Ground-state bootstrap of a Kerr oscillator with three-photon driving

A bosonic mode a has, with no cut-off on the number of quanta,
  H = 0.25a†³a³ + 0.5a†²a² + a†a − 0.5(a†³ + a³) − 0.5(a†²a + a†a²) − 0.1(a†³a + a†a³).
Bound its lowest eigenvalue E₀ on both sides.

Bounds, including derived ones, are rounded outwards (lower ones down, upper ones up). Widths and growth factors come from the printed numbers, and keep two significant digits.

Means are taken in a ground state, averaged over complex conjugation, so they are real. The equation of motion is
  [a, H] = 0.75a†²a³ − 0.3a†²a + a†a² − 0.1a³ − 1.5a†² − a†a − 0.5a² + a
For y(m, n) = ⟨a†ᵐaⁿ⟩, stationarity is the recursion
  0.75(m − n) y(m + 2, n + 2) − 0.1(m − 3n) y(m + 2, n) + 0.25(m − n)(3m + 3n + 1) y(m + 1, n + 1) − 0.1(3m − n) y(m, n + 2) + 1.5n y(m + 2, n − 1) − 0.5(m − 2n) y(m + 1, n) − 0.5(2m − n) y(m, n + 1) − 1.5m y(m − 1, n + 2) + 0.3n(n − 1) y(m + 1, n − 1) + 0.25(m − n)(m² + mn + n² − m − n + 4) y(m, n) − 0.3m(m − 1) y(m − 1, n + 1) + 1.5n(n − 1) y(m + 1, n − 2) + 0.5n(n − 1) y(m, n − 1) − 0.5m(m − 1) y(m − 1, n) − 1.5m(m − 1) y(m − 2, n + 1) + 0.1n(n − 2)(n − 1) y(m, n − 2) − 0.1m(m − 2)(m − 1) y(m − 2, n) + 0.5n(n − 2)(n − 1) y(m, n − 3) − 0.5m(m − 2)(m − 1) y(m − 3, n) = 0
Some of its first cases, as ⟨[O, H]⟩ = 0, are
  O = a: 0.75⟨a†²a³⟩ − 0.1⟨a³⟩ + 0.7⟨a†a²⟩ − 2⟨a²⟩ − ⟨a†a⟩ + ⟨a⟩ = 0
  O = a²: 1.5⟨a†²a⁴⟩ − 0.2⟨a⁴⟩ + 3.5⟨a†a³⟩ − 0.6⟨a†²a²⟩ − ⟨a³⟩ − 5⟨a†a²⟩ + 3⟨a²⟩ − 0.6⟨a†a⟩ − 4⟨a⟩ = 0
  O = a†a²: 0.75⟨a†³a⁴⟩ + 0.1⟨a†a⁴⟩ + 2⟨a†²a³⟩ + 1.5⟨a⁴⟩ − 3⟨a†a³⟩ − 1.5⟨a†²a²⟩ + 1.4⟨a†a²⟩ − 3⟨a²⟩ − ⟨a†a⟩ = 0
  O = a³: 2.25⟨a†²a⁵⟩ − 0.3⟨a⁵⟩ + 7.5⟨a†a⁴⟩ − 0.9⟨a†²a³⟩ − 1.5⟨a⁴⟩ − 3⟨a†a³⟩ − 4.5⟨a†²a²⟩ + 7.5⟨a³⟩ − 1.8⟨a†a²⟩ − 3⟨a²⟩ − 9⟨a†a⟩ − 0.6⟨a⟩ − 3 = 0
No operator lowers the ground energy, so ⟨O†[H, O]⟩ ≥ 0:
  O = a: −0.75⟨a†³a³⟩ + 0.4⟨a†a³⟩ − ⟨a†²a²⟩ + 1.5⟨a³⟩ + 1.5⟨a†a²⟩ − ⟨a†a⟩ ≥ 0
  O = a†: 0.75⟨a†³a³⟩ − 0.4⟨a†a³⟩ + 3.25⟨a†²a²⟩ − 1.5⟨a³⟩ − 1.5⟨a†a²⟩ − 0.6⟨a²⟩ + 3⟨a†a⟩ − 2⟨a⟩ + 1 ≥ 0
  O = a†a: 0.4⟨a†a³⟩ + 4.5⟨a³⟩ + 0.5⟨a†a²⟩ ≥ 0
  O = a²: −1.5⟨a†⁴a⁴⟩ + 0.8⟨a†²a⁴⟩ − 3.5⟨a†³a³⟩ + 3⟨a†a⁴⟩ + 3⟨a†²a³⟩ + 0.6⟨a†a³⟩ − 3⟨a†²a²⟩ + 3⟨a³⟩ + ⟨a†a²⟩ ≥ 0
  O = a†²: 1.5⟨a†⁴a⁴⟩ − 0.8⟨a†²a⁴⟩ + 15.5⟨a†³a³⟩ − 3⟨a†a⁴⟩ − 3⟨a†²a³⟩ − 4.6⟨a†a³⟩ + 42⟨a†²a²⟩ − 9⟨a³⟩ − 15⟨a†a²⟩ − 4.8⟨a²⟩ + 33⟨a†a⟩ − 12⟨a⟩ + 6 ≥ 0

For a short certificate, H equals −0.7 + v†Gv, where the positive pivots of G's Gaussian elimination show that it is a sum of squares:
  v = (a†a², a², a†a, a, a†, 1), G = [0.25, 0.2552, −0.2552, −0.4359, −0.082, 0.1294; 0.2552, 0.7363, −0.018, −0.6075, −0.5, −0.1992; −0.2552, −0.018, 0.3855, 0.364, −0.1307, −0.3023; −0.4359, −0.6075, 0.364, 0.8242, 0.2812, −0.1198; −0.082, −0.5, −0.1307, 0.2812, 0.3949, 0.2505; 0.1294, −0.1992, −0.3023, −0.1198, 0.2505, 0.3051], pivots ≈ 0.25, 0.48, 0.0014, 0.0061, 4.8×10⁻⁵, 0.0011
So E₀ ≥ −0.7.

By themselves, squares O†O with O above degree 3 add nothing, since their leading terms can't cancel. They count in the rows that impose both ⟨O†O⟩ ≥ 0 and ⟨O†[H, O]⟩ ≥ 0. The table has the least and greatest ⟨H⟩ that the constraints allow, for all O up to a degree, from exactly checked semidefinite duals. The width between them is relative to 0.0371, the best upper bound's gain over the best coherent state, whose energy is about −0.6578.

constraints | free moments | lower | upper | width | seconds
squares only | 15 | −0.694919 | none | — | 0.02
both, degree 3 | 18 | −0.694919 | −0.1375 | 15 | 0.07
both, degree 4 | 23 | −0.69490311 | −0.6865 | 0.23 | 0.1
both, degree 5 | 28 | −0.6949022585 | −0.6949006 | 4.5×10⁻⁵ | 0.3
both, degree 6 | 33 | −0.6949022585 | −0.6949022584 | 2.7×10⁻⁹ | 0.6

A trial state with 70 oscillator states gives E₀ ≤ −0.6949022584. With constraints left out at degree 5, and a looser tolerance that alone can cost up to 4×10⁻¹⁰, each bound's distance from the opposite end of the best interval, [−0.6949022585, −0.6949022584], grows by the factor in brackets:

restriction | lower | upper
O above degree 3 only annihilates | −0.694914 (×1.2×10⁵) | −0.6724 (×14000)
O above degree 3 has at most one creation operator | −0.694913 (×1.1×10⁵) | −0.6772 (×11000)
⟨O†[H, O]⟩ ≥ 0 only to degree 4, stationarity kept | −0.6949022594 (×10) | −0.6936 (×790)
⟨O†O⟩ only to degree 4 | −0.69490242 (×1600) | −0.69476 (×86)

With ⟨H⟩ at most the trial state's energy, the constraints bound other means, beside uncertified values.

mean of | certified at degree 5 | an optimum with squares only
a†a | [1.28133, 1.28134] | 1.28
a†²a² | [2.07992, 2.07994] | 2.08
a† + a | [2.23447, 2.23448] | 2.23
a†² + a² | [2.82143, 2.82144] | 2.82

The best coherent state, rounded to a = 1.2, gives E₀ ≤ −0.6474. The ratio ⟨a†²a²⟩/⟨a†a⟩² is in [1.2668, 1.2669], so the quanta are bunched. The variance of i(a† − a) is in [0.7412, 0.7413], below the vacuum's 1.